Closed-walk bounds for the Kitaev model on the hyperhoneycomb lattice, K = (1, 1)

Spins 1/2, with their three Pauli matrices Γ, sit on the infinite hyperhoneycomb lattice (the three-coordinated net (10,3)-b). Its 3D cell has four sites (A1 to A4), and A2(0,1,0) is A2 shifted by (0,1,0) cells. Each cell's six bonds form two symmetry classes:
class 1, K₁ = 1: A1–A4, A2–A3 (making dimers)
class 2, K₂ = 1: A1–A2, A1–A2(0,1,0), A3–A4(0,0,−1), A3–A4(1,0,−1) (making chains)
A site uses a different Γ for each of its bonds in H = Σ K ΓᵢΓⱼ. Bound the ground-state energy per site, e, without assuming a flux sector.

Bounds are rounded outwards (lower ones down, upper ones up). Gaps come from the printed bounds.

Kitaev's mapping turns H into free Majorana fermions with conserved bond signs uᵢⱼ = −uⱼᵢ = ±1. For the best signs, e = −⟨|ε|⟩/2, averaged over the eigenvalues ε of Mᵢⱼ = iKuᵢⱼ. Row sums show |ε| ≤ 3. The moments μₙ = ⟨εⁿ⟩ count closed walks, and odd loops cancel against their reverses. Let w₁, w₂, w₃, w₄, w₅ be the mean product of iu around these loops, from −1 (π flux) to 1:
w₁: A1–A2–A3–A4(1,0,−1)–A3(1,0,0)–A2(1,0,0)–A1(1,0,0)–A4(1,0,0)–A3(0,0,1)–A4, four decagons a cell
w₂: A1–A2–A3–A4(1,0,−1)–A3(1,0,0)–A2(1,0,0)–A1(1,0,0)–A2(1,1,0)–A3(1,1,0)–A4(1,1,−1)–A3(0,1,0)–A2(0,1,0), two dodecagons a cell
w₃: A1–A2–A3–A4(1,0,−1)–A1(1,0,−1)–A2(1,1,−1)–A1(1,1,−1)–A4(1,1,−1)–A3(1,1,0)–A2(1,1,0)–A1(1,0,0)–A4(1,0,0)–A3(0,0,1)–A4, four 14-site loops a cell
w₄: A1–A2–A3–A4(1,0,−1)–A3(1,0,0)–A4(2,0,−1)–A3(2,0,0)–A2(2,0,0)–A1(2,0,0)–A4(2,0,0)–A3(1,0,1)–A4(1,0,0)–A3(0,0,1)–A4, four 14-site loops a cell
w₅: A1–A2–A3–A4(1,0,−1)–A3(1,0,0)–A2(1,0,0)–A1(1,0,0)–A2(1,1,0)–A1(1,1,0)–A4(1,1,0)–A3(0,1,1)–A4(0,1,0)–A1(0,1,0)–A2(0,1,0), four 14-site loops a cell
With ΣK² = 3 at A1,
  μ₂ = 3
  μ₄ = 15
  μ₆ = 87
  μ₈ = 543
  μ₁₀ = 3543 + 20w₁
  μ₁₂ = 23823 + 480w₁ + 12w₂
  μ₁₄ = 163719 + 7280w₁ + 336w₂ + 28w₃ + 28w₄ + 28w₅

Cauchy–Schwarz gives e ≥ −√μ₂/2 ≥ −0.8661. An even polynomial that touches t = |ε| from above at 1 and 5/2 uses more:
  1475 + 2211t² − 272t⁴ + 16t⁶ − 3430t = (t − 1)²(2t − 5)²(59 + 28t + 4t²) ≥ 0.
Averaging gives 3430⟨|ε|⟩ ≤ 5420 for any flux. So e ≥ −271/343 > −0.7901.

For a trial sector, take u = 1 along each bond as listed, but −1 on A1–A2, repeated in every cell. Then w₁ = 1, w₂ = 1, w₃ = 1, w₄ = 1 and w₅ = 1, and this sector has μ₄ = 15 and μ₆ = 87. Hölder's inequality gives e ≤ −√(μ₂³/μ₄)/2 ≤ −0.6708, and polynomials under |ε| of degree 8, 12, 16, 20 and 32 give −0.7276, −0.7492, −0.7585, −0.7630 and −0.7680. An uncertified band sum is −0.7703.

Any even polynomial above |ε| on [0, 3] bounds e from below once every loop is given its worst flux. A linear program picks one of each degree, and Sturm's theorem checks it. The last two columns describe the uncertified optimum, and like the gap they use the loop relations.
degree | loop types | e ≥ | with loop relations | relative gap to −0.7680 | touches at t | w₁, w₂, w₃, w₄
2 | 0 | −0.8661 | −0.8661 | 13% | 1.7 | –
4 | 0 | −0.8204 | −0.8204 | 6.8% | 1.4, 3.0 | –
6 | 0 | −0.7899 | −0.7899 | 2.9% | 1.0, 2.4 | –
8 | 0 | −0.7829 | −0.7829 | 1.9% | 0.9, 2.3, 3.0 | –
10 | 1 | −0.7781 | −0.7781 | 1.3% | 0.8, 2.0, 2.7 | 1
12 | 2 | −0.7764 | −0.7759 | 1.0% | 0.7, 1.8, 2.5, 3.0 | 1, 1
14 | 5 | −0.7751 | −0.7741 | 0.79% | 0.6, 1.6, 2.3, 2.8 | 1, 1, 1, 1
16 | 7 | −0.7748 | −0.7733 | 0.69% | 0.6, 1.4, 2.2, 2.7, 3.0 | 1, 1, 1, 1
18 | 18 | −0.7747 | −0.7725 | 0.59% | 0.5, 1.3, 2.1, 2.5, 2.9 | 1, 1, 1, 1
20 | 35 | −0.7747 | −0.7721 | 0.53% | 0.5, 1.2, 1.9, 2.4, 2.8, 3.0 | 1, 1, 1, 1
Two loops of type 1 merge into one of type 2, whose sign is their product. That relation requires 2w₁ − w₂ ≤ 1. Without the relations, the optimum at degree 12 has w₁ = 1 and w₂ = −1, which makes the left side 3.

The best lower bound is the table's entry for degree 20 with loop relations, from a separate polynomial that isn't printed. So −0.7721 ≤ e ≤ −0.7680. At degree 20 with the loop relations, w₁ ≤ −0.24 would force e ≥ −0.7678, so over 38% of those decagons have zero flux. The 0.0041 between the bounds is too wide for this energy argument to fix the sign of w₁, w₂ or w₃. Only w₁, w₂ and w₃ were tested in this way.